Sums of squares for the gap of a 4-state chain with a matrix-product ground state

On an infinite chain with the states |0⟩, |1⟩, |2⟩, |3⟩, Ω has amplitudes ⋯A(s₁)A(s₂)⋯, where
A(0) = [[0,1], [0,1]]
A(1) = [[1,0], [−1,1]]
A(2) = [[1,1], [1,1]]
A(3) = [[0,1], [1,−1]]
In H = Σhᵢ, each h projects 2 adjacent sites on the kernel of their density matrix in Ω. Bound the bulk gap Δ.

All bounds are rounded outwards (lower ones down, upper ones up). The percentage width comes from the printed bounds, as does the factor after “at least”, which is rounded down.

The entries of A(s₁)A(s₂) give the 2-site states that occur in Ω:
(1,1): −|01⟩ + |02⟩ + |03⟩ + |11⟩ + |12⟩ + 2|22⟩ + |23⟩ − |31⟩ + |32⟩ + |33⟩
(1,2): |00⟩ + |01⟩ + |02⟩ − |03⟩ + |10⟩ + |12⟩ + |13⟩ + 2|20⟩ + |21⟩ + 2|22⟩ + |30⟩ + |31⟩ + |32⟩ − |33⟩
(2,1): −|01⟩ + |02⟩ + |03⟩ − 2|11⟩ + |13⟩ + 2|22⟩ + |23⟩ + 2|31⟩ − |33⟩
(2,2): |00⟩ + |01⟩ + |02⟩ − |03⟩ + |11⟩ − 2|13⟩ + 2|20⟩ + |21⟩ + 2|22⟩ − |31⟩ + 2|33⟩
They span 4 of 16 dimensions. Products of length 1 span all 2×2 matrices and 2 sites have exactly 4 zero-energy states. So on any longer stretch those differ only by their end indices, and Ω is the infinite chain's only one. The range of h is the orthogonal complement, spanned by these vectors:
|00⟩ − |21⟩
|01⟩ + |03⟩
|10⟩ − |30⟩
|12⟩ − |32⟩
|00⟩ − |01⟩ − |23⟩
|01⟩ + |02⟩ − |20⟩
|02⟩ − |21⟩ − |23⟩
|10⟩ − |11⟩ − |31⟩
|02⟩ + |21⟩ − |22⟩ + |23⟩
|02⟩ − |31⟩ − |32⟩ − |33⟩
|10⟩ − |12⟩ + |13⟩ + |33⟩
|00⟩ + |01⟩ − |10⟩ − |11⟩ + |12⟩ + |13⟩ − 2|30⟩ − |31⟩

The transfer map E(X) = ΣA(s)XA(s)ᵀ is [[2,1,1,3], [0,2,2,1], [0,2,2,1], [3,−1,−1,4]] on X₁₁,X₁₂,X₂₁,X₂₂. From x(x − 6)(x² − 4x + 1) = 0 its top eigenvalue is λ = 6, with left eigenvector L = [[6,−1], [−1,8]] and right R = [[2,1], [1,2]]. The next in modulus is 3.732, so the correlation length is 2.11.

One site has density matrix [[8,4,12,1], [4,10,5,−4], [12,5,24,5], [1,−4,5,10]]/52. A single mode Σₓe^(ikx)(Oₓ − ⟨O⟩)Ω is orthogonal to Ω, so Δ is at most its energy f/S, where f and S are the Fourier sums over all x of ⟨O₀†HOₓ⟩ and of the connected Cₓ = ⟨O₀†Oₓ⟩. Cₓ and S come from unrounded values. The 9 best distinct bounds from the |s⟩⟨t|, with k the best multiple of π/2 or π/3 for each O:
O | ⟨O⟩ | C₀, C₁, C₂ | f | k | S | Δ ≤
|0⟩⟨2| | 3/13 | 69/169, 4/169, 11/1014 | 0.656 + 0.0121 cos k | 0 | 0.512 | 1.31
|1⟩⟨1| | 5/26 | 105/676, 17/507, 137/9126 | 0.1764 + 0.009946 cos k | 0 | 0.3004 | 0.621
|1⟩⟨2| | 5/52 | 0.452, 55/8112, 1/2704 | 0.636 − 0.00251 cos k | 0 | 0.469 | 1.36
|1⟩⟨3| | −1/13 | 63/338, 119/4056, 0.0171 | 0.2026 − 0.02112 cos k | 0 | 736/2197 | 0.542
|2⟩⟨0| | 3/13 | 17/169, 4/169, 11/1014 | 0.1128 + 0.01679 cos k | 0 | 449/2197 | 0.635
|2⟩⟨2| | 6/13 | 42/169, 16/169, 35/507 | 0.245 + 0.00608 cos k | 0 | 0.806 | 0.312
|3⟩⟨0| | 1/52 | 415/2704, −0.00571, 19/36504 | 0.205 − 0.0115 cos k | π | 0.166 | 1.31
|3⟩⟨1| | −1/13 | 63/338, 119/4056, 0.0171 | 0.2107 − 0.01980 cos k | 0 | 736/2197 | 0.570
|3⟩⟨3| | 5/26 | 105/676, 17/507, 241/9126 | 0.1845 + 0.003439 cos k | 0 | 0.3635 | 0.518
Optimizing a plane wave of one tensor B that replaces the A's on 1, 2, 3, 4 sites (12, 48, 192, 768 parameters, 4 s) gives Δ ≤ 0.0591, 0.0588, 0.0586, 0.0585 at k = 0.

Lower bounds. Let εₘ be the least nonzero level of m consecutive terms with open ends. Terms more than 1 apart commute, so their products are ≥ 0, and ‖h‖ ≤ 1. Squaring the block and adding its translates, as Knabe did, then gives Δ ≥ (mεₘ − 1)/(m − 1), which no length below makes positive. More flexibly, a semidefinite program makes Σᵢⱼhᵢhⱼ/(m − |i − j|) − γΣhᵢ/m + Y⊗1 − 1⊗Y ≥ 0 on the block, where Y acts on the excited states of m − 1 terms, within each class of strings that they connect. Over all translates Y cancels and only distant products are missing, so H² ≥ γH and Δ ≥ γ.
m | largest matrix | εₘ ≥ | unknowns in Y | γ | seconds
2 | 64 | 0.2846 | 78 | 0.0484 | 0.07
3 | 256 | 0.1749 | 1830 | 0.0518 | 6

What mattered at m = 3. Each version of that inequality is limited by a worst block state (uncertified), whose products at distance 0, 1, … add up to about the best γ, in units of its energy. With Y = 0 it has 24, 50, 26% of its energy on successive terms, whereas Y forces equal shares.
version | products by distance | γ
Y = 0 | 1.000, −1.238, 0.0003 | none
no products beyond distance 1 | 1.0000, −0.9506 | 0.0493
full | 1.0000, −0.9494, 0.0012 | 0.0518

So 0.0518 ≤ Δ ≤ 0.0585, a width of 11% of the upper bound. The level ε₃ exceeds Δ by a factor of at least 2.9. A ring of 7 sites has gap 0.0562 (uncertified).